Superlattice of three kinds of layer, with ε₁, ε₂, ε₃, ε₄, ε₅, ε₆, ε₇ and ε₈

An infinite stack has layers of kinds A, B and C. A bracket is 1 if the layers that end at i match it, forwards or backwards, and 0 otherwise, where a dot matches any layer. The energy is the sum over i of w = ε₁[B] + ε₂[AB] + ε₃[AC] + ε₄[BC] + ε₅[A.A] + ε₆[B.B] + ε₇[BAC] + ε₈[C.C]. Bound the least energy per layer, E₀, over all sequences, for (ε₁, ε₂, ε₃, ε₄, ε₅, ε₆, ε₇, ε₈) = (2, 1, −1, −2, 1, 1, 2, 1), (1, 1, −1, −2, −1, 1, −2, 2) and (1, −2, −2, 1, 2, 2, −2, −1).

A sequence is a walk v → v′ on 9 states, the last two symbols, and w(x) is the cost of appending x. For any function u, u(v′) − u(v) telescopes, so E₀ ≥ min [w + u(v′) − u(v)] over all steps. Any cycle's mean cost is an upper bound, and the best u reaches the minimum mean cycle.

For (2, 1, −1, −2, 1, 1, 2, 1), no step is cheaper than appending C to AB, so E₀ ≥ −2. Let fₖ(v) = min [w + fₖ₋₁(v′)], with f₀ = 0, be the least cost of k steps from v.

v | w(A) | w(B) | w(C) | f₁ | f₂ | f₃ | f₄
AA | 1 | 3 | −1 | −1 | −1 | −2 | −3
AB | 2 | 2 | −2 | −2 | −3 | −3 | −4
AC | 0 | 0 | 0 | 0 | −1 | −2 | −2
BA | 0 | 4 | 1 | 0 | −1 | −1 | −2
BB | 1 | 3 | −2 | −2 | −3 | −3 | −4
BC | −1 | 1 | 0 | −1 | −1 | −2 | −2
CA | 0 | 5 | 0 | 0 | −1 | −1 | −2
CB | 1 | 2 | −1 | −1 | −2 | −2 | −3
CC | −1 | 0 | 1 | −1 | −1 | −2 | −2

Cutting the walk into free pieces of k steps gives E₀ ≥ min fₖ/k = −2, −3/2, −1, −1. Karp's algorithm finds the cycle (AACBC), which gives E₀ ≤ −3/5, leaving gaps of 39%, 25%, 11%, 11%. Gaps are relative to the full range of the energy per layer, from the minimum to the maximum mean cycle, 18/5. Take u = min [fₖ + (3/5)k] over k = 0 to 4. Then no excess Δ = w + u(v′) − u(v) + 3/5 is negative:

v | u | Δ(A) | Δ(B) | Δ(C)
AA | −3/5 | 8/5 | 12/5 | 0
AB | −9/5 | 22/5 | 13/5 | 0
AC | −1/5 | 4/5 | 0 | 2/5
BA | 0 | 0 | 14/5 | 7/5
BB | −9/5 | 17/5 | 18/5 | 0
BC | −2/5 | 0 | 6/5 | 3/5
CA | 0 | 0 | 19/5 | 2/5
CB | −4/5 | 12/5 | 8/5 | 0
CC | −2/5 | 0 | 1/5 | 8/5

Δ vanishes along BC → CA → AA → AC → CB → BC, which repeats (AACBC), so E₀ = (ε₁ + 2ε₃ + 2ε₄ + ε₈)/5 = −3/5. No other cycle ties. A cheapest fault, …(AACBC) ACBC (AACBC)…, pays 2/5 on CA → AC. Now vary ε₈ alone. As E₀ is concave, certificates at the crossings and limits (not shown) prove the whole table.

a ground state | E₀ | range
(C) | ε₈ | ε₈ ≤ −2
(ACBC) | (ε₈ − 2)/2 | −2 ≤ ε₈ ≤ 2/3
(AACBC) | (ε₈ − 4)/5 | 2/3 ≤ ε₈ ≤ 3/2
(AACC) | −1/2 | ε₈ ≥ 3/2

For (1, 1, −1, −2, −1, 1, −2, 2), no step is cheaper than appending C to BA, so E₀ ≥ −1 − 2 = −3.

v | w(A) | w(B) | w(C) | f₁ | f₂ | f₃ | f₄
AA | −1 | 2 | −1 | −1 | −3 | −4 | −5
AB | 0 | 1 | −2 | −2 | −3 | −5 | −5
AC | −2 | −1 | 0 | −2 | −2 | −4 | −5
BA | 0 | 3 | −3 | −3 | −5 | −5 | −7
BB | 1 | 2 | −2 | −2 | −3 | −4 | −5
BC | −1 | 0 | 0 | −1 | −1 | −3 | −4
CA | 0 | 0 | 1 | 0 | −2 | −3 | −5
CB | 1 | 1 | 0 | 0 | −2 | −4 | −4
CC | −1 | −1 | 2 | −1 | −1 | −3 | −5

So E₀ ≥ min fₖ/k = −3, −5/2, −5/3, −7/4. Karp's algorithm finds the cycle (ABAC), which gives E₀ ≤ −5/4, leaving gaps of 54%, 38%, 13%, 15%. Gaps are relative to the full range, 13/4. Take u = min [fₖ + (5/4)k] over k = 0 to 4. Then no excess Δ = w + u(v′) − u(v) + 5/4 is negative:

v | u | Δ(A) | Δ(B) | Δ(C)
AA | −1/2 | 1/4 | 5/2 | 0
AB | −5/4 | 0 | 11/4 | 1/2
AC | −3/4 | 0 | 3/4 | 2
BA | −5/2 | 13/4 | 11/2 | 0
BB | −3/4 | 1/2 | 13/4 | 0
BC | 0 | 1/4 | 1 | 5/4
CA | 0 | 3/4 | 0 | 3/2
CB | −1/4 | 0 | 7/4 | 3/2
CC | 0 | 1/4 | 0 | 13/4

Δ vanishes along AC → CA → AB → BA → AC, which repeats (ABAC), so E₀ = (ε₁ + 2ε₂ + 2ε₃ + 2ε₅ + 2ε₇)/4 = −5/4. No other cycle ties. A cheapest fault, …(ABAC) AAC (ABAC)…, pays 3/4 on CA → AA. Now vary ε₆ alone.

a ground state | E₀ | range
(B) | 1 + ε₆ | ε₆ ≤ −3
(BC) | (ε₆ − 1)/2 | −3 ≤ ε₆ ≤ −2
(ABCBAC) | (ε₆ − 7)/6 | −2 ≤ ε₆ ≤ −1/2
(ABAC) | −5/4 | ε₆ ≥ −1/2

For (1, −2, −2, 1, 2, 2, −2, −1), no step is cheaper than appending C to BA, so E₀ ≥ −2 − 2 = −4.

v | w(A) | w(B) | w(C) | f₁ | f₂ | f₃ | f₄
AA | 2 | −1 | −2 | −2 | −2 | −5 | −7
AB | 0 | 1 | 1 | 0 | −4 | −5 | −7
AC | 0 | 2 | 0 | 0 | −3 | −5 | −7
BA | 0 | 1 | −4 | −4 | −4 | −7 | −9
BB | −2 | 3 | 1 | −2 | −6 | −6 | −9
BC | −2 | 4 | 0 | −2 | −5 | −5 | −9
CA | 0 | −3 | −3 | −3 | −3 | −7 | −8
CB | −2 | 1 | 0 | −2 | −6 | −6 | −9
CC | −2 | 2 | −1 | −2 | −5 | −6 | −9

So E₀ ≥ min fₖ/k = −4, −3, −7/3, −9/4. Karp's algorithm finds the cycle (ABACC), which gives E₀ ≤ −9/5, leaving gaps of 46%, 25%, 11%, 9.4%. Gaps are relative to the full range, 24/5. Take u = min [fₖ + (9/5)k] over k = 0 to 4. Then no excess Δ = w + u(v′) − u(v) + 9/5 is negative:

v | u | Δ(A) | Δ(B) | Δ(C)
AA | −1/5 | 19/5 | 3/5 | 0
AB | −2/5 | 0 | 4/5 | 7/5
AC | 0 | 1/5 | 7/5 | 0
BA | −11/5 | 19/5 | 23/5 | 0
BB | −12/5 | 0 | 24/5 | 17/5
BC | −9/5 | 0 | 26/5 | 9/5
CA | −8/5 | 16/5 | 0 | 2/5
CB | −12/5 | 0 | 14/5 | 12/5
CC | −9/5 | 0 | 16/5 | 4/5

Δ vanishes along CC → CA → AB → BA → AC → CC, which repeats (ABACC), so E₀ = (ε₁ + 2ε₂ + 2ε₃ + ε₅ + 2ε₇)/5 = −9/5. No other cycle ties. A cheapest fault, …(ABACC) ABACABACC (ABACC)…, pays 1/5 on AC → CA. Now vary ε₂ alone.

a ground state | E₀ | range
(AB) | (5 + 2ε₂)/2 | ε₂ ≤ −13/2
(ABAC) | (2ε₂ − 3)/4 | −13/2 ≤ ε₂ ≤ −5/2
(ABACC) | (2ε₂ − 5)/5 | −5/2 ≤ ε₂ ≤ −5/3
(ACC) | −5/3 | ε₂ ≥ −5/3